A particle in a convex heptagon

The vertices are A(0, 0), B(2, 0), C(4, 1), D(4, 4), E(2, 4), F(1, 3) and G(0, 1). Bound the lowest eigenvalue λ of the continuum −∇² with hard walls.

Bounds are rounded outwards (lower ones down, upper ones up), and mean energies are rounded up. Gaps and errors come from the printed bounds.

Each side has a linear function d that vanishes on it, and a point's distance from it is d/|∇d|.

side | function | length | value at (2, 2) | length/distance
AB | d₁ = y | 2 | 2 | 1
BC | d₂ = 2y + 2 − x | √5 | 4 | 5/4
CD | d₃ = 4 − x | 3 | 2 | 3/2
DE | d₄ = 4 − y | 2 | 2 | 1
EF | d₅ = x + 2 − y | √2 | 2 | 1
FG | d₆ = 2x + 1 − y | √5 | 3 | 5/3
GA | d₇ = x | 1 | 2 | 1/2

The area is S = 12.5, the perimeter P = 13.8863, and the last column adds up to Q = 7.9167. As d₂ + 3d₃ + 2d₆ = 16, the inradius is R ≤ 16/(√5 + 3 + 2√5) ≤ 1.649. With j = 2.4048255… the first zero of J₀, the classical inequalities for convex regions give:

name | inequality | bound
Hersch | λ ≥ (π/2R)² | 0.9073
Makai | λ ≥ (πP/4S)² | 0.7612
Faber–Krahn | λ ≥ πj²/S | 1.453
Pólya–Szegő | λ ≤ j²Q/2S | 1.832
Pólya | λ ≤ (πP/2S)² | 3.046

Next, |∇ψ|² = (1/10)(∂xψ − 3∂yψ)² + (1/10)(3∂xψ + ∂yψ)². The longest chords in these directions are (8/7)×(1, −3) (between E and (22/7, 4/7)) and (4/3)×(3, 1) (between G and (4, 7/3)). On a chord t×v, the squared derivative along v costs at least π²/t², so λ ≥ π²(49/640 + 9/160) ≥ 1.310.

Barta's bound is the infimum of −∇²φ/φ for a positive φ. With φ = d₁^0.6 d₂^0.45 d₃^0.85 d₄^0.65 d₅^0.25 d₆^0.75 d₇^0.25 that ratio is

0.24/d₁² + 1.2375/d₂² + 0.1275/d₃² + 0.2275/d₄² + 0.375/d₅² + 0.9375/d₆² + 0.1875/d₇² − 1.08/(d₁d₂) + 0.78/(d₁d₄) + 0.3/(d₁d₅) + 0.9/(d₁d₆) − 0.765/(d₂d₃) + 1.17/(d₂d₄) + 0.675/(d₂d₅) + 2.7/(d₂d₆) + 0.225/(d₂d₇) + 0.425/(d₃d₅) + 2.55/(d₃d₆) + 0.425/(d₃d₇) − 0.325/(d₄d₅) − 0.975/(d₄d₆) − 1.125/(d₅d₆) − 0.125/(d₅d₇) − 0.75/(d₆d₇).

Exact Bernstein coefficients on 16 triangles show it to be at least 1.18. At (2.1, 2.2), where d = (2.2, 4.3, 1.9, 1.8, 1.9, 3, 2.1), it is 1.186. This bound is below Faber–Krahn's.

Crouzeix–Raviart elements prove λ₂ ≥ 3.36, so Temple's bound is mean − variance/(3.36 − mean). The trial states are d₁d₂d₃d₄d₅d₆d₇ times a polynomial. The mean energy and variance below belong to the polynomial that is best for Temple, and Rayleigh's upper bound has its own.

degree | terms | mean | variance | Temple | Rayleigh | gap/Rayleigh | time
0 | 1 | 2.064 | 2.541 | 0.103 | 2.064 | 95% | 6 ms
1 | 3 | 1.884 | 2.0255 | 0.511 | 1.839 | 72% | 7 ms
2 | 6 | 1.949 | 1.5014 | 0.884 | 1.729 | 49% | 9 ms
4 | 15 | 1.953 | 1.264 | 1.054 | 1.665 | 37% | 10 ms
6 | 28 | 1.928 | 1.13 | 1.138 | 1.646 | 31% | 20 ms
8 | 45 | 1.901 | 0.996 | 1.218 | 1.6398 | 26% | 40 ms

Lehmann–Goerisch with 881 quintic finite-element functions gives 1.635130 ≤ λ ≤ 1.635132. Measured from the latter, Temple's error at degree 8 is about 89 times Rayleigh's. At F, with 161.6°, ψ grows as r^1.11, but these polynomials as r².